The first gap of a non-separable two-dimensional optical lattice, without searching the zone

An atom in the infinite continuum has H = −(∂x² + 2∂y²) + V, of period 2π in each coordinate, with

V = −0.4 C₁ − 0.6 C₂ − 0.6 C₃
C₁ = cos x
C₂ = cos y
C₃ = cos x cos y

All quantities are dimensionless, and Eₙ(k) is the nth Bloch level. Bound Δ = min E₂(k) − max E₁(k).

Bounds are rounded outwards (lower ones down, upper ones up). Percentages and bounds on Δ come from the printed numbers.

First compare with separable potentials. For factors in [−1, 1], a product falls short of 1 by at most the sum of their shortfalls, and is at most the mean of their squares. Both bounds are exact at the origin:

−1 + cos x + cos y ≤ C₃ ≤ 1/2 + (1/4) cos 2x + (1/4) cos 2y
V ≥ V₋ = −0.3 − 0.4 cos x − 0.15 cos 2x − 0.6 cos y − 0.15 cos 2y
V ≤ V₊ = 0.6 − cos x − 1.2 cos y

Their bands are sums of one-dimensional bands, whose edges are periodic or antiperiodic levels. Leaving out the constants:

axis | V₋: band 1 starts above | V₋: band 2 starts above | V₊: band 1 ends below
x | −0.086 | 0.439 | −0.347
y | −0.093 | 0.785 | −0.177

So E₁ ≤ 0.6 − 0.347 − 0.177 = 0.076 and, exciting along x, E₂ ≥ −0.3 + 0.439 − 0.093 = 0.046. These bounds overlap, so they don't decide whether there is a gap.

Next put walls at x, y = ±π. Every Bloch state is allowed by free (Neumann) walls, and every state within hard (Dirichlet) walls obeys any Bloch condition. So at all k, E₂ is at least the second free level N₂, and E₁ at most the first hard level D₁. The box's states separate by parity. Term by term, V ≥ v = −(0.4×1 + 0.6×1 + 0.6×1) = −1.6.

The factor cosⁿ(x/2) vanishes on the walls, and has ⟨−∂x²⟩ = n²/(8n − 4) and ⟨cos hx⟩ = n!²/[(n − h)!(n + h)!]. The product with n = 2 and 1 has kinetic energy 1/3 + 1/2, and ⟨C₁⟩ = 2/3, ⟨C₂⟩ = 1/2 and ⟨C₃⟩ = 1/3. So D₁ ≤ 0.067.

N₂ is the least of the second all-even free level and the other parities' lowest ones. To see how one is bounded, take the lowest that is odd only in x.

function | kinetic energy t | mean square
f₁ = sin(x/2) | 0.25 | 1/2
f₂ = sin(3x/2) | 2.25 | 1/2
f₃ = sin(x/2) cos y | 2.25 | 1/4
f₄ = sin(3x/2) cos y | 4.25 | 1/4
f₅ = sin(x/2) cos 2y | 8.25 | 1/4
f₆ = sin(3x/2) cos 2y | 10.25 | 1/4

C₁f₁ = −(1/2) f₁ + (1/2) f₂
C₂f₁ = f₃
C₃f₁ = −(1/2) f₃ + (1/2) f₄
Vf₁ = 0.2 f₁ − 0.2 f₂ − 0.3 f₃ − 0.3 f₄
C₁f₃ = −(1/2) f₃ + (1/2) f₄
C₂f₃ = (1/2) f₁ + (1/2) f₅
C₃f₃ = −(1/4) f₁ + (1/4) f₂ − (1/4) f₅ + (1/4) f₆
Vf₃ = −0.15 f₁ − 0.15 f₂ + 0.2 f₃ − 0.2 f₄ − 0.15 f₅ − 0.15 f₆

Orthogonal to f₁ and f₃, H ≥ t + v ≥ 2.25 − 1.6 = 0.65. So E = 0.26 is a lower bound if the Schur complement of H − E on f₁ and f₃ is nonnegative. Each other function lowers that by at most the product of its couplings over t + v − E, which leaves 1/2 × [[a, b], [b, c]], with
a = 0.19 − 0.04/0.39 − 0.045/2.39 ≥ 0.068
c = 1.095 − 0.0225/0.39 − 0.02/2.39 − 0.01125/6.39 − 0.01125/8.39 ≥ 1.025
|b| = |−0.15 − 0.03/0.39 − 0.03/2.39| ≤ 0.24
As a > 0 and ac ≥ b², this level is at least 0.26. That is above the 0.046 from V₋.

In large bases of sines and cosines, Ritz's method and a Schur complement, with V ≥ −1.6 on the omitted functions, give:

walls | first function | its energy | lowest level | second level
free | 1 | 0 | [−0.258, −0.257] | [0.960, 0.961]
free | sin(y/2) | 0.8 | [0.753, 0.754] | –
free | sin(x/2) | 0.45 | [0.37890, 0.37891] | –
free | sin(x/2) sin(y/2) | 1.1 | [1.087, 1.088] | –
hard | cos(x/2) cos(y/2) | 0.1 | [−0.00655, −0.00654] | –

So N₂ ≥ 0.37890, from the sin(x/2) level, D₁ ≤ −0.00654, and Δ ≥ 0.38544. Conversely, E₂ ≤ 0.37891 at k = (1/2, 0) and E₁ ≥ −0.00655 at (1/2, 1/2), so Δ ≤ 0.38546. Reflected in the walls, a box's states are Bloch states, and here the walls lose nothing within the precision. Smaller bases, with at least one function for each level, fall short of that upper bound on Δ as follows.

kinetic energy up to | free functions | N₂ ≥ | D₁ ≤ | Δ ≥ | relative shortfall | time
1 | 5 | −0.11 | 0.11 | −0.22 | 157% | 0.3 s
2.5 | 9 | 0.36 | 0.11 | 0.25 | 35% | 0.1 s
5 | 16 | 0.3787 | 0.0011 | 0.3776 | 2.0% | 21 ms
10 | 28 | 0.37886 | −0.00618 | 0.38504 | 0.11% | 45 ms
20 | 51 | 0.37890 | −0.00654 | 0.38544 | 0.0052% | 36 ms

Moving one pair of walls to 0 and 2π gives N₂ ≥ −0.187 and D₁ ≤ 0.713 for x; N₂ ≥ −0.059 and D₁ ≤ 0.936 for y. Each of these fails to separate the bands.